Bazley's bounds for two particles on a 3-sphere, with van der Waals repulsion

Two spin-½ fermions on the surface of a 3-sphere in ℝ⁴ have H = −½(∇₁² + ∇₂²) + V, with V = 5/r⁶ along the chord r, for unit radius. E is the lowest level of symmetry ³D°, whose states are functions of r times (x₁y₂ − x₂y₁)(z₁ + z₂) + (x₁z₂ − x₂z₁)(y₁ + y₂).

Bounds are rounded outwards (lower ones down, upper ones up). Gaps come from the printed numbers.

Write the state as f(r) times the free state with orbital momenta 1 and 2. On f, H = 11/2 + K + V, and means ⟨…⟩ have the weight r⁴(4 − r²)^(5/2) on [0, 2]. Here Krᵏ = ¼k(k + 10) rᵏ − k(k + 3) rᵏ⁻², so Kr² = −10 + 6r². ⟨Krᵏ⟩ = 0 gives ⟨r²⟩ = 5/3, ⟨r⁴⟩ = 10/3, ⟨r⁶⟩ = 15/2, ⟨r⁸⟩ = 55/3 and ⟨r¹⁰⟩ = 143/3.

K has eigenfunctions f₀ = 1 and f₁ = 1 − (3/5)r², at 0 and 6, and ⟨f₁²⟩ = ⟨1 − (6/5)r² + (9/25)r⁴⟩ = 1 − 2 + 6/5 = 1/5. If P projects on the first n, Schwarz's inequality gives Bazley's V ≥ P(PV⁻¹P)⁻¹P. K plus this smaller operator is an n × n matrix with all other levels untouched, so its levels are lower bounds. V⁻¹ = r⁶/5 needs
⟨f₀|r⁶|f₀⟩ = ⟨r⁶⟩ = 15/2
⟨f₀|r⁶|f₁⟩ = ⟨r⁶ − (3/5)r⁸⟩ = 15/2 − 11 = −7/2
⟨f₁|r⁶|f₁⟩ = ⟨r⁶ − (6/5)r⁸ + (9/25)r¹⁰⟩ = 15/2 − 22 + 429/25 = 133/50.
Normalized, V⁻¹ ≈ [[1.500, −1.565], [−1.565, 2.660]], which is inverted before rounding.
n = 1 gives the level 5/(15/2) ≈ 0.667 < 6, so E − 11/2 ≥ 0.666.
For n = 2, inverting and adding K gives [[1.727, 1.016], [1.016, 6.974]], with lowest eigenvalue 4.3505 − √(2.6235² + 1.016²) ≈ 1.537 < 14, so E − 11/2 ≥ 1.537.

Against the weight's r⁴, ⟨r⁻⁶⟩ diverges, so first-order theory gives no upper bound. Here are the bounds on E − 11/2, with gaps relative to V's shift of this level, about 2.03.
n | lower | below the final upper bound
1 | 0.666 | 67%
2 | 1.537 | 24%
4 | 2.010 | 0.90%
8 | 2.0247 | 0.17%
16 | 2.028165 | 0.0012%
32 | 2.028189711 | 2.7×10⁻⁶%
Inner projections and Rayleigh–Ritz on 24 powers of r, odd ones included and the trial ones starting at r (0.26 s), give 2.028189702 ≤ E − 11/2 ≤ 2.028189765. Altogether 7.528189711 ≤ E ≤ 7.528189765.